A stack of four layers of electrons

Fermions with the Coulomb interaction fill parallel planes, each with density 1/(πr_s²) and a neutralizing background in that plane, with no tunnelling. In Hartree units, we bound the ground-state energy per particle, ε, for d = 0.3, 1 and 2.

Layer | Height z | Charge | r_s | Flavours | Mass
1 | 0 | −1 | 1.5 | 6 | 1
2 | d | −1 | 1 | 2 | 1
3 | 3d | −1 | 0.8 | 1 | 2
4 | 4d | −1 | 1.5 | 4 | 5

Bounds on ε are rounded outwards (lower ones down, upper ones up). Gaps and the trial's gain come from the printed numbers.

A layer with ν flavours has kinetic energy at least t = 1/(ν m r_s²), and its Fermi sea has the exchange energy −8/(3π√ν r_s). From above, each layer is independently a sea, a polarized sea or a crystal (a polarized determinant of Gaussians on a triangular lattice). Let x be its share of the particles.

Layer | Share x | t | Exchange | Best state | Kinetic | Potential
1 | 64/497 | 0.074074 | −0.231 | sea | 0.0741 | −0.2310
2 | 144/497 | 0.500000 | −0.600 | sea | 0.5000 | −0.6002
3 | 225/497 | 0.781250 | −1.06 | sea | 0.7813 | −1.0610
4 | 64/497 | 0.022222 | −0.283 | crystal | 0.1276 | −0.6289
So Σxt = 0.510954 and ε ≤ −0.240.

From below (Onsager, Lieb–Narnhofer), smear each charge of layer i, and its background, over a ball of radius Rᵢ, and let zᵢⱼ be the layers' distances. By Newton's theorem that can only lower repulsion. The smeared energy is positive, once the self-energies 3x/(5R) are added. A sheet's potential is −2πn|z|, so unsmearing the backgrounds costs xᵢ⟨|zᵢⱼ + h − h′| − zᵢⱼ⟩/r_s,j² for each ordered pair of layers, h and h′ being heights in their balls. Within a layer that's 18xR/(35r_s²). For hollow shells 3/5 and 18/35 become 1/2 and 2/3.

d = 0.3 | 1 | 2 | 3 | 4
R | 0.84 | 0.74 | 0.7 | 0.77
R/r_s | 0.56 | 0.74 | 0.88 | 0.51
self-energy | 0.091980 | 0.234923 | 0.388043 | 0.100342
own background | 0.024724 | 0.110266 | 0.254653 | 0.022664
The overlap 3–4 (0.7 + 0.77 > 0.3) costs 0.060204, 1–2 (0.84 + 0.74 > 0.3) costs 0.044703, 2–3 (0.74 + 0.7 > 0.6) costs 0.034041, 1–3 (0.84 + 0.7 > 0.9) costs 0.003455, 2–4 (0.74 + 0.77 > 0.9) costs 0.001875 and 1–4 (0.84 + 0.77 > 1.2) costs 0.000099. So ε ≥ 0.510954 − 0.815288 − 0.412307 − 0.144377, which certifies −0.862.

d = 1 | 1 | 2 | 3 | 4
R | 1.19 | 1.01 | 0.83 | 1.13
R/r_s | 0.79 | 1.0 | 1.0 | 0.75
self-energy | 0.064927 | 0.172122 | 0.327265 | 0.068375
own background | 0.035026 | 0.150498 | 0.301946 | 0.033260
The overlap 1–2 (1.19 + 1.01 > 1) costs 0.011020 and 3–4 (0.83 + 1.13 > 1) costs 0.009638. So ε ≥ 0.510954 − 0.632689 − 0.520730 − 0.020658, which certifies −0.664.

d = 2 | 1 | 2 | 3 | 4
R | 1.57 | 1.07 | 0.86 | 1.59
R/r_s | 1.0 | 1.1 | 1.1 | 1.1
self-energy | 0.049212 | 0.162470 | 0.315849 | 0.048593
own background | 0.046211 | 0.159439 | 0.312859 | 0.046800
The overlap 1–2 (1.57 + 1.07 > 2) costs 0.000308 and 3–4 (0.86 + 1.59 > 2) costs 0.000129. So ε ≥ 0.510954 − 0.576124 − 0.565309 − 0.000437, which certifies −0.631.

ε ≥ | d = 0.3 | d = 1 | d = 2
equal shells | −0.928 (R = 0.59) | −0.724 (R = 0.76) | −0.707 (R = 0.82)
unequal shells | −0.923 | −0.711 | −0.676
unequal balls | −0.862 | −0.664 | −0.631
best gap/0.751, the trial's gain over Σxt | 83% | 56% | 52%